Sum-rule bounds on the polarizability of BeB⁺

BeB⁺ has a bond of 2.21 Å, with z pointing from Be to B. Ĥ is the Coulomb Hamiltonian of 4 electrons (4 more are frozen) in 4 orbitals: 3σ² 4σ² of Hartree–Fock (RHF) in aug-cc-pVDZ, and the 2 virtual combinations spanning their coupled response to an electric field along z. Its rounded integrals define a finite-basis problem, not the continuum one. Energies are in Eh, with totals counted from E(RHF) = −38.855 Eh. The Fock levels are 3σ −0.799 (74% on B), 4σ −0.543 (55% on B), v₁ −0.233 (72% on Be) and v₂ 0.093. Percentages are uncertified weights of orbitals on atoms and, below, of vectors in excitations i → a of the RHF determinant (only the largest are listed).

ψ is the lowest of 20 ¹A₁ states (in C₂v). An excited state n, at ω above it, has strength s = |⟨n|Z|ψ⟩|², where Z sums the electrons' coordinates. Bound α_zz = 2Σs/ω in atomic units, from the sums m_k = Σsωᵏ, which are expectation values in ψ, and a sharp floor under ω. Bounds are rounded outwards. Widths are taken from the printed bounds; other table entries, intermediate steps and diagnostics use unrounded values.

Z takes ψ into 19 excited ¹A₁ states, as 79% 4σ → v₁, 7.4% 4σ² → v₁ v₂ and 4.3% 4σ → v₂. The lowest (75% 4σ → v₁) has ω ≥ Δ = 0.144. Both ψ and Δ come from an untimed diagonalization, and are then verified. The sums are m₀ = 7.43515, m₁ = 1.43651, m₂ = 0.377979 and m₃ = 0.153845. Putting every ω at Δ gives Unsöld's α_zz ≤ 2m₀/Δ = 14.870/0.144 ≈ 104. The mean is a₁ = m₁/m₀ = 0.19320, so by convexity α_zz ≥ 14.870/0.19320 ≈ 76.9. With the variance b₁² = m₂/m₀ − a₁² ≈ 0.013509, the worst case is a 2×2 matrix with elements a₁, b₁ and a* that has one level at Δ. That needs a* = 0.144 + 0.013509/(0.19320 − 0.144) ≈ 0.42, so α_zz ≤ 14.870/(0.19320 − 0.013509/0.4185) ≈ 92.5. From m₃ the true element is a₂ ≈ 0.6114, and 14.870/(0.19320 − 0.013509/0.6114) ≈ 86.9 is a lower bound again. In general the sums through m_2k fix k Lanczos steps, and α_zz = 2m₀/(a₁ − b₁²/(a₂ − b₂²/…)). As the derivatives of 1/ω alternate in sign, this is too low when cut off after a_k (Gauss), and too high when closed by the a* that puts a pole at Δ (Radau):
k | a_k | b_k | a* | α_zz ≥ | ≤ | width/middle
1 | 0.1932 | 0.1162 | 0.4185 | 76.9 | 92.5 | 18%
2 | 0.6114 | 0.3372 | 0.7334 | 86.9 | 90.9 | 4.5%
3 | 0.9458 | 0.3073 | 0.5886 | 89.73 | 90.54 | 0.90%
4 | 0.9698 | 0.5678 | 0.9898 | 90.17 | 90.45 | 0.31%
5 | 1.284 | 0.3295 | 0.5133 | 90.355 | 90.413 | 0.064%
6 | 0.9565 | 0.3654 | 0.4453 | 90.382 | 90.398 | 0.018%

The 6 steps take 0.5 ms. At k = 2, Gauss puts the rounded strengths 6.967 at 0.163 and 0.468 at 0.642, and Radau 6.006 at 0.144, 1.368 at 0.372 and 0.061 at 1.022. The uncertified spectrum's main lines are 5.89 at 0.145 (75% 4σ → v₁), 0.440 at 0.258 (33% 3σ → v₁) and 0.638 at 0.334 (43% 3σ → v₁). Radau's pole at Δ gives 92% of its bound, and the real level 90% of α_zz. The upper side has 13% of the unrounded slack. The oscillator strengths sum to 2m₁ = 2.87, against 4 active electrons.

For comparison, coupled Hartree–Fock with all electrons and all of aug-cc-pVDZ gives α_zz = 90.3 (uncertified). At a frequency ν < 0.144, 2/ω becomes 1/(ω − ν) + 1/(ω + ν). At k = 6, the ν² coefficient of α_zz lies in [3970.9, 3980.3], and α_zz(ν) in:
ν | k = 1 | k = 2 | k = 6
0.043 | [80.9, 101.1] | [93.2, 99.2] | [98.420, 98.460]
0.086 | [95.9, 141.2] | [119, 138] | [135.38, 135.70]
0.13 | [140, 479] | [235, 460] | [425, 444]

Changing Be–B from 2.21 Å, with new orbitals:
Be–B | Δ | m₀ | a₁ | b₁ | α_zz at k = 1 | at k = 6
1.90 Å | 0.118 | 7.043 | 0.1812 | 0.152 | [77.7, 105.6] | [103.202, 103.235]
2.60 Å | 0.166 | 7.965 | 0.1914 | 0.0868 | [83.2, 91.0] | [89.8515, 89.8545]
3.00 Å | 0.143 | 8.796 | 0.1757 | 0.0884 | [100, 114] | [110.330, 110.341]
3.50 Å | 0.103 | 10.16 | 0.1511 | 0.108 | [134, 174] | [167.279, 167.310]

So α_zz is lower at 2.60 Å than at any other value shown.